Certified bond orders and charges of divinyl ether in the Hubbard model

The molecule is C₄H₆O, with the SMILES C=COC=C. Its five heavy atoms, numbered in that order, have one π orbital each, and the four bonds are 1–2–3–4–5. The Hamiltonian is H = −t Σ hᵢⱼ + Σ εᵢnᵢ + U Σ nᵢ↑nᵢ↓, where hᵢⱼ = Σσ (c†ᵢσ cⱼσ + h.c.) hops along a bond. Here t = 1 and U = 2, so energies are in units of t. The site energy εᵢ is −3 on oxygen 3, and 0 elsewhere.

Consider the lowest state of this finite lattice model with six π electrons and total spin S = Sᶻ = 0, or the equal mixture if there are several. We bound its expectation values of nine local operators X, such as h₁₂, n₃, n₂↑n₂↓ and S₁·S₂. A bond's order is ⟨hᵢⱼ⟩/2.

Bounds are rounded outwards (lower ones down, upper ones up). Ratios and percentages come from the printed numbers.

The Hückel levels are −3.602, −1, −0.660, 1 and 1.262, so six free electrons close a shell below a gap of 1.660. Atom by atom, the frontier orbitals are (0.56, 0.37, −0.32, 0.37, 0.56) at −0.660 and (0.50, −0.50, 0, 0.50, −0.50) at 1. A numerical eigenvector of spin 0 over 100 determinants shows that the lowest singlet has ⟨H⟩ ≤ −7.0605, against −6.6462 for the best determinant found, a correlation energy of 0.4143. So that singlet's ⟨X⟩ lies between the least and greatest values over all moments that obey its ceiling on ⟨H⟩, make ⟨A†B⟩ a positive semidefinite matrix, and have ⟨A†Z⟩ = 0 for Z = Σnᵢ − 6 and the total Sᶻ and S⁺. They are also invariant under spin rotations and the symmetry (1↔5, 2↔4). A and B run over 1, cᵢσ, nᵢ, nᵢ↑nᵢ↓, cᵢ↑cᵢ↓ and the spins Sᵢ and the families below, together with adjoints, spin-rotated images and i ↔ j.

level | added | moments | ⟨H⟩ ≥ | room under the ceiling | room/correlation energy | seconds for all X
1 | nᵢ↓cᵢ↑ on the 5 atoms | 62 | −7.1075 | 0.0470 | 11% | 0.6
2 | Sᶻᵢcⱼ↑ + S⁻ᵢcⱼ↓ on the 4 bonds | 99 | −7.0709 | 0.0104 | 2.5% | 0.9
3 | Sᶻᵢcₖ↑ + S⁻ᵢcₖ↓ on the 3 pairs i, k two bonds apart; c†c and cc on all 10 pairs (the D, Q and G conditions) | 193 | −7.0616 | 0.0011 | 0.27% | 2.7
4 | stationarity conditions, ⟨[H, A†B]⟩ = 0, true of any eigenstate, for A and B of the form cᵢ↑ or nᵢ↓cᵢ↑ | 197 | −7.0615 | 0.0010 | 0.24% | 2.4

Each end of each interval on ⟨X⟩ has its own verified certificate.

X | free electrons | level 1 | level 2 | level 3 | level 4 | symmetry-averaged trial state
h₁₂ | 1.912 | [1.53, 1.82] | [1.647, 1.773] | [1.7040, 1.7424] | [1.7209, 1.7258] | 1.7248
h₂₃ | 0.540 | [0.45, 0.78] | [0.513, 0.664] | [0.5519, 0.5987] | [0.5716, 0.5778] | 0.5735
h₁₂ − h₂₃ | 1.372 | [0.81, 1.32] | [1.00, 1.24] | [1.1135, 1.1826] | [1.1434, 1.1539] | 1.1513
n₂ | 0.925 | [0.917, 1.100] | [0.957, 1.044] | [0.9853, 1.0125] | [0.9984, 0.9996] | 0.9987
n₃ | 1.873 | [1.725, 1.903] | [1.797, 1.877] | [1.8306, 1.8556] | [1.8425, 1.8450] | 1.8442
n₂↑n₂↓ | 0.214 | [0.104, 0.213] | [0.131, 0.182] | [0.1477, 0.1639] | [0.1552, 0.1565] | 0.1558
n₃↑n₃↓ | 0.877 | [0.730, 0.904] | [0.802, 0.880] | [0.8345, 0.8586] | [0.8460, 0.8486] | 0.8478
S₁·S₂ | −0.343 | [−0.57, 0.58] | [−0.512, −0.456] | [−0.4965, −0.4795] | [−0.4892, −0.4868] | −0.4885
S₂·S₃ | −0.027 | [−0.33, 0.24] | [−0.046, −0.016] | [−0.0326, −0.0244] | [−0.0300, −0.0265] | −0.0277

Level 1 proves that bond 1–2 has a higher order than 2–3 and that the interaction lowers ⟨n₂↑n₂↓⟩. Level 2 proves that the interaction lowers ⟨S₁·S₂⟩. Subtracting level 4's intervals of h₁₂ and h₂₃ would give [1.1431, 1.1542], 1.06 times as wide as bounding the difference itself.

A worse trial state raises the ceiling. At level 3 the interval for h₂₃ then grows like this:

ceiling raised by | room | interval | width/√room
0 | 0.0011 | [0.5519, 0.5987] | 1.4
0.001 | 0.0021 | [0.5425, 0.6080] | 1.4
0.003 | 0.0041 | [0.5291, 0.6213] | 1.4
0.02 | 0.0211 | [0.4694, 0.6797] | 1.4

From the first row to the third, the width goes as the room to the power 0.52, near the ½ expected if the least energy at fixed ⟨X⟩ is quadratic in ⟨X⟩.